The lowest energy per electron in the pair-hopping model on the kagome lattice

Spin-½ electrons move on an infinite two-dimensional lattice with sites A, B and C in each cell. Each cell's bonds, with the far end's cell offset in brackets, are A–B, A–C, B–C, B–A(1,0), C–A(0,1), B–C(1,−1). Each site has four bonds.

  H = Σ_bonds [−t T_ij − W P_ij],

with T_ij = Σ_σ (c†_iσ c_jσ + h.c.), n_i = n_i↑ + n_i↓ and P_ij = c†_i↑ c†_i↓ c_j↓ c_j↑ + h.c. Here t = 1 and W = 2. What is the least x = x_c for which H + xN ≥ 0 at every electron number N? Then −x_c is the infimum of the energy per electron.

Bounds are rounded outwards (lower ones down, upper ones up), and Lanczos's values of Δ up; a tiny safety margin can shift even round values. Percentages come from the printed bounds.

A lower bound on x_c. A pair of energy Δ shows that x_c ≥ −Δ/2. At wave vector k the one-electron levels solve ε³ − (6 + 2 cos k₁ + 2 cos k₂ + 2 cos(k₁ − k₂))ε + 4 + 4 cos k₁ + 4 cos k₂ + 4 cos(k₁ − k₂) = 0. Apply c†_A↑ c†_A↓ + c†_B↑ c†_B↓ + c†_C↑ c†_C↓, summed over the cells R with phase exp(ik·R) at k = (0, 0), to the empty lattice. Lanczos's recursion from this state has the diagonal elements −8, −2, −2, −2.8, −722/385 and squared couplings 16, 8, 10, 6.16. Two vectors give Δ = −5 − √(9 + 16) ≤ −10.0000, and further ones −10.2109, −10.2544 and −10.2601.
A larger basis has every configuration, up to translation, that H reaches in a few steps from a pair within one site. With 135 of them, the lowest Δ is about −10.261 at k = (0, 0), −8.994 at (0, π/2), −7.118 at (0, π), −8.622 at (π/3, −π/3), −5.982 at (2π/3, −2π/3), −8.211 at (2π/3, 2π/3) and −7.182 at (π, π/2). At k = (0, 0) the proved bounds are:
steps | configurations | x_c is at least
1 | 15 | 5.0000
2 | 39 | 5.1054
3 | 81 | 5.1275
4 | 135 | 5.1302
6 | 285 | 5.1308
Going on to 885 configurations adds nothing at this precision.
One electron at k = (0, 0) has energy at most −4.0000, so x_c ≥ 4, which is no better.

An upper bound. Spread the terms of one cell of H + xN over equivalent places in a cluster operator h. The whole is then a positive sum of symmetric copies of h, so if the empty state is lowest in each, it is an exact ground state. The table has the least x for which this was proved, with each type of term's total shared equally and with the shares optimized. All sites are equivalent. Sites are named by position, so B10 is site B of cell (1,0).
row | sites | bonds | equal weights | optimized | excess over 5.1308 | seconds
(a) | A00 B00 | 1 | 6.473 | 6.473 | 26% | <0.1
(b) | A00 B00 C00 | 3 | 6.001 | 6.001 | 17% | <0.1
(c) | A00 B00 C00 A01 | 4 | 6.396 | 5.738 | 12% | <0.1
(d) | A01 B01 C01 C10 A11 | 6 | 6.125 | 5.562 | 8.4% | <0.1
(e) | A01 B01 C01 A02 C10 A11 | 7 | 6.425 | 5.480 | 6.8% | 0.3
(f) | A01 B01 C01 A10 B10 C10 A11 | 9 | 6.157 | 5.401 | 5.3% | 0.9

Row (a), with sites numbered from 1 as listed, has bonds 12. At x = 6.48, take
  h = −6 T_12 − 12 P_12 + 19.44(n_1 + n_2)/2.
With 1, 2, … electrons the lowest levels are all positive: about 3.72, 0.02, 23.16, 38.88. So x_c ≤ 6.48. The table's 6.473 has a separate certificate, not shown, with less rounded coefficients.

Row (b) has bonds 12 13 23. At x = 6.01, take
  h = −6(T_12 + T_13 + T_23)/3 − 12(P_12 + P_13 + P_23)/3 + 18.03(n_1 + n_2 + n_3)/3.
The levels are all positive: about 2.01, 0.02, 10.03, 13.79, 28.05, 36.06. So x_c ≤ 6.01. The table's 6.001 has a separate certificate.

Row (d) has bonds 12 13 23 24 25 45. At x = 5.57, take
  h = −6(T_12 + T_23 + T_24 + T_25)/4 − 16.682(P_12 + P_23 + P_24 + P_25)/4 + 4.682(P_13 + P_45)/2 + 6.021(n_1 + n_3 + n_4 + n_5)/4 + 10.689 n_2.
The levels are all positive: about 0.61, 0.01, 0.84, 0.50, 2.29, 3.65, 6.33, 7.42, 21.84, 33.42. So x_c ≤ 5.57. The table's 5.562 has a separate certificate.

Row (e) has bonds 12 13 23 25 26 34 56. At x = 5.48, take
  h = −1.175 T_12 − 0.388 T_13 − 1.677 T_23 − 2.393(T_25 + T_26)/2 − 0.462 T_34 + 0.095 T_56 − 2.981 P_12 + 0.503 P_13 − 6.026 P_23 − 5.174(P_25 + P_26)/2 + 0.207 P_34 + 1.471 P_56 + 1.805 n_1 + 9.025 n_2 + 3.604 n_3 + 0.076 n_4 + 1.93(n_5 + n_6)/2.
The levels are all positive: about 0.001, 0.0008, 0.07, 0.12, 0.68, 1.56, 3.20, 4.24, 7.64, 9.67, 22.94, 32.88. So x_c ≤ 5.48.

Row (f) is best, and equal weights reach only 6.001. Result: 5.1308 ≤ x_c ≤ 5.401. So no larger complex can lie more than 0.2702 per electron below the best of the trial states. The upper bound comes from row (f), by a separate certificate that is not shown.